Finite-size gap criteria for a 4-state chain with a matrix-product ground state

On an infinite chain with the states |0⟩, |1⟩, |2⟩, |3⟩, Ω has amplitudes ⋯A(s₁)A(s₂)⋯, where
A(0) = [[1,−1], [1,1]]
A(1) = [[0,2], [0,−1]]
A(2) = [[0,1], [−1,0]]
A(3) = [[1,2], [0,−2]]
In H = Σhᵢ, each h projects 2 adjacent sites on the kernel of their density matrix in Ω. Bound the bulk gap Δ.

All bounds are rounded outwards (lower ones down, upper ones up). The percentage width comes from the printed bounds, as does the percentage after “at least”, which is rounded down.

The entries of A(s₁)A(s₂) give the 2-site states that occur in Ω:
(1,1): |02⟩ + |03⟩ + 2|10⟩ − 2|12⟩ + |20⟩ − |22⟩ + 3|30⟩ − 2|32⟩ + |33⟩
(1,2): −2|00⟩ + 3|01⟩ + |02⟩ + 4|03⟩ + 2|10⟩ − 2|11⟩ − 4|13⟩ + |20⟩ − |21⟩ − 2|23⟩ + |30⟩ + |32⟩ − 2|33⟩
(2,1): 2|00⟩ − |02⟩ + |03⟩ − |10⟩ + |12⟩ − |20⟩ − |23⟩ − 2|30⟩ + 2|32⟩
(2,2): |01⟩ + |02⟩ − |10⟩ + |11⟩ + 2|13⟩ + |20⟩ − 2|21⟩ − |22⟩ − 2|23⟩ − 2|30⟩ + 2|31⟩ + 4|33⟩
They span 4 of 16 dimensions. Products of length 1 span all 2×2 matrices and 2 sites have exactly 4 zero-energy states. So on any longer stretch those differ only by their end indices, and Ω is the infinite chain's only one. The range of h is the orthogonal complement, spanned by these vectors:
|02⟩ − |20⟩
|01⟩ + |11⟩ + |21⟩
|10⟩ + |11⟩ + |12⟩
|02⟩ + |12⟩ + |21⟩ − |22⟩
|10⟩ − |11⟩ + |12⟩ + |13⟩
|11⟩ − |22⟩ + |31⟩ − |33⟩
|12⟩ + |21⟩ − |23⟩ − |32⟩
|03⟩ + |11⟩ + |22⟩ + |23⟩ + |31⟩
|11⟩ + |22⟩ + |30⟩ + |31⟩ + |32⟩
|00⟩ + |02⟩ − |03⟩ + |20⟩ − |23⟩ − |33⟩
|00⟩ + |01⟩ − |02⟩ − |03⟩ − |13⟩ − |21⟩ − |32⟩
|01⟩ − |02⟩ − |10⟩ + |11⟩ − |21⟩ + |30⟩ − |31⟩

H² is H plus anticommutators, and only those of overlapping terms can be negative. Projectors obey {h₁,h₂} ≥ −c(h₁ + h₂), where c² is the largest eigenvalue x < 1 of h₁h₂. Its distinct blocks with such an x above 0:
On the 64 states connected to |000⟩ h₁ and h₂ have ranks 48 and 48; x = 0.770
So c ≤ 0.878: H² ≥ (1 − 2c)H has coefficient −0.756 and fails.

Finite-size criteria. Let εₘ be the least nonzero level of m consecutive terms. Here ε₄ ≥ 0.1004, so for weights wⱼ the translates of (Σwⱼhⱼ)² sum to at least ε₄(Σwⱼ)²H/4, by Cauchy–Schwarz. That sum counts the products of terms n apart with weight qₙ = Σwⱼwⱼ₊ₙ. Compared with q₁H², it lacks only products of commuting terms, which are ≥ 0, and h² = h bounds its excess.
Knabe's flat weights: w = (1, 1, 1, 1), q = (4, 3, 2, 1), so 3H² + H ≥ (4²/4)·0.1004H, which is empty unless ε₄ > 1/4.
Gosset and Mozgunov's j(m + 1 − j): w = (2, 3, 3, 2), q = (26, 21, 12, 4), so 21H² + 5H ≥ (10²/4)·0.1004H, which is empty unless ε₄ > 1/5.

The transfer map E(X) = ΣA(s)XA(s)ᵀ is [[2,1,1,10], [1,−1,−2,−7], [1,−2,−1,−7], [2,1,1,6]] on X₁₁,X₁₂,X₂₁,X₂₂. From (x − 1)(x − 8)(x² + 3x + 4) = 0 its top eigenvalue is λ = 8, with left eigenvector L = [[3,1], [1,8]] and right R = [[3,−1], [−1,2]]. The next in modulus is 2.00e^(±0.77πi), so the correlation length is 0.721.

One site has density matrix [[47,−21,−28,−12], [−21,32,4,39], [−28,4,32,−12], [−12,39,−12,73]]/184. A single mode Σₓe^(ikx)(Oₓ − ⟨O⟩)Ω is orthogonal to Ω, so Δ is at most its energy f/S, where f and S are the Fourier sums over all x of ⟨O₀†HOₓ⟩ and of the connected Cₓ = ⟨O₀†Oₓ⟩. Cₓ and S come from unrounded values. The 9 best distinct bounds from the |s⟩⟨t|, with k the best multiple of π/2 or π/3 for each O:
O | ⟨O⟩ | C₀, C₁, C₂ | f | k | S | Δ ≤
|0⟩⟨0| | 47/184 | 0.190, 0.0217, −0.00292 | 0.2060 − 0.007807 cos k | 0 | 0.2277 | 0.871
|0⟩⟨1| | −21/184 | 0.161, −0.00691, −0.000288 | 0.185 − 0.000961 cos k | π | 0.173 | 1.08
|0⟩⟨2| | −7/46 | 319/2116, 0.0196, 65/67712 | 0.1445 + 0.01305 cos k | 0 | 0.1934 | 0.815
|0⟩⟨3| | −3/46 | 0.392, −87/4232, 33/8464 | 0.3921 + 0.007208 cos k | π | 0.4394 | 0.876
|2⟩⟨3| | −3/46 | 0.392, −0.0294, 0.0304 | 0.586 + 0.0244 cos k | π | 0.531 | 1.06
|3⟩⟨0| | −3/46 | 0.251, −87/4232, 33/8464 | 0.2183 + 0.008569 cos k | π | 0.2981 | 0.704
|3⟩⟨1| | 39/184 | 0.129, −0.0123, −0.00162 | 0.134 − 0.0135 cos k | 2π/3 | 0.144 | 0.978
|3⟩⟨2| | −3/46 | 359/2116, −0.0294, 0.0304 | 0.1467 − 0.01112 cos k | π | 0.3079 | 0.513
|3⟩⟨3| | 73/184 | 0.239, 0.0199, −0.00472 | 0.298 + 0.0308 cos k | π/3 | 0.263 | 1.20
Optimizing a plane wave of one tensor B that replaces the A's on 1, 2, 3, 4 sites (12, 48, 192, 768 parameters, 3 s) gives Δ ≤ 0.0910, 0.0901, 0.0899, 0.0899 at k = π.

The lower bounds from each length follow, but no length makes a finite-size criterion positive. A semidefinite program also finds a γ for which H² − γH splits into positive m-term pieces and positive distant products, so Δ ≥ γ.
m | largest matrix | εₘ ≥ | unknowns in the program | γ | seconds
2 | 64 | 0.1227 | 78 | 0.0593 | 0.05
3 | 256 | 0.1129 | 1830 | 0.0875 | 4
4 | 1024 | 0.1004 | – | not run | 1

So 0.0875 ≤ Δ ≤ 0.0899, a width of 2.7% of the upper bound. The level ε₄ exceeds Δ by at least 11%.

Multiplying A(0) by t and rebuilding h gives these brackets, from γ on 3 terms and B on 3 sites:
t | correlation length | Δ
1/3 | 1.83 | 0.0393 to 0.0407
1/2 | 1.65 | 0.0503 to 0.0507
1 | 0.721 | 0.0875 to 0.0899
2 | 2.20 | 0.0202 to 0.0329
3 | 4.11 | 0.000726 to 0.0102